A lower bound from overlapping impurity models for a 12-site piece of the triangular lattice in the Hubbard model

The sites, with one orbital each, lie on a triangular grid:

   1   2   3
 4   5   6   7   8
       9      10
    11  12

The 19 nearest-neighbour bonds are 1–2–3, 4–5–6–7–8, 11–12, 1–4, 1–5, 2–5, 2–6, 3–6, 3–7, 5–9, 6–9, 7–10, 8–10, 9–11 and 9–12. The Hamiltonian is H = −Σ tᵢⱼhᵢⱼ + U Σ nᵢ↑nᵢ↓, where hᵢⱼ = Σσ (c†ᵢσ cⱼσ + h.c.) hops along a bond. The hopping tᵢⱼ is 2 on 8–10, and 1 on the other bonds, with U = 1.

We bound E₀, the lowest energy of this finite lattice model with 12 electrons, by writing H as small impurity models plus free electrons.

Bounds are rounded outwards (lower ones down, upper ones up). Gaps and their percentages come from the printed numbers.

The one-electron levels are −3.739, −2.767, −1.947, −1.423, 0, 0.244, 1, 1.172, 1.547, 1.770, 2 and 2.143, so 12 free electrons close a shell below a gap of 0.756. The best determinant found gives −16.200 and a Lanczos vector of spin 0 over 853,776 determinants gives E₀ ≤ −16.376. The difference, 0.176, serves as the correlation energy.

Let P be the spin-summed density matrix of free electrons at a temperature τ. For τ = 0.2, the best of seven tried for single sites, the chemical potential is 0.60 and the occupations, each rounded from its full value, are over 1.99 (×4), 1.91, 1.72, 0.24, 0.11, 0.02, 0.01 and under 0.01 (×2). In P, site i is tied to just one other orbital, its bath fᵢ ∝ Σ Pᵢⱼcⱼ over j ≠ i. Since n↑n↓ = 0.5(n − 1)² + 0.5(n − 1), we take from H, for each site, the two-orbital piece 0.5(nᵢ − 1)² − vΣσ(c†ᵢσfᵢσ + h.c.) + a(nᵢ − 1) + b(Σσ f†ᵢσfᵢσ − 1), with fᵢ normalized. What remains has no interaction, and the lowest energies of all the parts add up to a lower bound, although the fᵢ overlap. A piece's lowest energy is taken over all electron numbers. Below, fᵢ is row i of 100P, rounded and without its smallest entries, for the first of the equivalent sites; v, a and b are tuned; and the slack is the piece's mean in the symmetry-averaged trial state less its bound.

sites | fᵢ ∝ | v | a | b | energy ≥ | slack
1 | 55c₂ + 54c₄ + 34c₅ − 26c₆ − 25c₉ − 14c₇ + 10c₁₁ + 10c₁₂ + 7c₈ + 7c₁₀ + 3c₃ | 0.39 | −0.32 | −0.37 | −0.5723 | 0.024
2 | 55c₁ + 43c₃ − 38c₄ + 25c₅ − 22c₇ + 21c₆ − 15c₉ + 3c₈ + 3c₁₀ | 0.34 | −0.13 | 0.16 | −0.5031 | 0.031
3 | 59c₇ + 43c₂ + 38c₆ − 28c₅ − 27c₉ − 17c₈ − 17c₁₀ + 11c₁₁ + 11c₁₂ + 3c₁ | 0.28 | −0.11 | −0.1 | −0.3634 | 0.033
4 | 54c₁ + 39c₅ − 38c₂ + 25c₇ − 13c₆ − 8c₈ − 8c₁₀ − 7c₉ | 0.22 | −0.2 | 0.1 | −0.2876 | 0.031
5 | 51c₉ + 46c₆ + 39c₄ + 34c₁ − 28c₃ + 25c₂ − 17c₁₁ − 17c₁₂ − 14c₇ + 3c₈ + 3c₁₀ | 0.38 | 0.25 | 0.13 | −0.5548 | 0.026
6 | 51c₉ + 46c₅ + 39c₇ + 38c₃ − 26c₁ + 21c₂ − 17c₁₁ − 17c₁₂ − 13c₄ − 9c₈ − 9c₁₀ | 0.42 | 0.08 | −0.02 | −0.6296 | 0.023
7 | 59c₃ + 39c₆ + 31c₈ + 31c₁₀ + 25c₄ − 22c₂ − 14c₁ − 14c₅ − 4c₉ | 0.33 | −0.29 | −0.3 | −0.4621 | 0.031
8, 10 | 91c₁₀ + 31c₇ − 17c₃ − 9c₆ − 8c₄ + 7c₁ + 3c₂ + 3c₅ | 0.62 | 0.06 | −0.09 | −1.0210 | 0.010
9 | 51c₅ + 51c₆ + 38c₁₁ + 38c₁₂ − 27c₃ − 25c₁ − 15c₂ − 7c₄ − 4c₇ | 0.45 | 0.03 | 0.05 | −0.6843 | 0.020
11, 12 | 73c₁₂ + 38c₉ − 17c₅ − 17c₆ + 11c₃ + 10c₁ | 0.29 | −0.16 | −0.26 | −0.3851 | 0.024

The 12 pieces add up to at least −6.8694. H's one-body matrix less theirs has eigenvalues e = −2.904, −1.462, −0.863, −0.476, 0.856, 0.866, 0.869, 0.871, 0.873, 0.907, 0.915 and 1.487, and the remainder is Σ e(n − 1) over those orbitals. With 12 electrons Σ e(n − 1) is at least −9.905, so E₀ ≥ −9.905 − 6.8694 = −16.7744. The 12 pieces' slacks add up to 0.287, which is 72% of the 0.3984 between this and the upper bound. The pieces take so much hopping that the gap at the Fermi level shrinks from 0.756 to almost nothing in the remainder.

With P unrounded, τ sets how far the baths reach. A piece can also be a bond with its baths (orthogonalized to it and each other), any one-body terms and tuned shares of U. Each bound is found and verified in about 0.2 s for sites and 1.9 s for bonds, and gaps are shares of the correlation energy.

τ | neighbours' share of Σ Pᵢⱼ², i ≠ j | E₀ ≥ from 12 sites | gap | E₀ ≥ from 19 bonds | gap
0.1 | 80% | −16.737 | 205% | −16.473 | 55%
0.2 | 83% | −16.736 | 205% | −16.495 | 68%
0.3 | 87% | −16.756 | 216% | −16.513 | 78%
0.5 | 92% | −16.760 | 218% | −16.529 | 87%
0.7 | 95% | −16.761 | 219% | −16.540 | 93%
1 | 97% | −16.787 | 234% | −16.556 | 102%
2 | 99.6% | −16.844 | 266% | −16.595 | 124%

Without baths, the bounds and gaps are −18.798 (1376%) for sites, −18.018 (933%) for bonds and −17.059 (388%) for triples. At best, −16.473 ≤ E₀ ≤ −16.376. At other U, the best of those temperatures give:

U | best determinant | E₀ ≤ | τ | E₀ ≥ from sites | gap | τ | E₀ ≥ from bonds | gap
0.5 | −17.7297 | −17.7737 | 0.1 | −17.8677 | 214% | 0.1 | −17.7991 | 58%
2 | −13.150 | −13.850 | 0.7 | −14.734 | 126% | 0.1 | −14.225 | 54%
4 | −8.000 | −9.837 | 0.7 | −11.766 | 105% | 1 | −10.871 | 56%
8 | −4.202 | −5.754 | 2 | −8.277 | 163% | 2 | −6.962 | 78%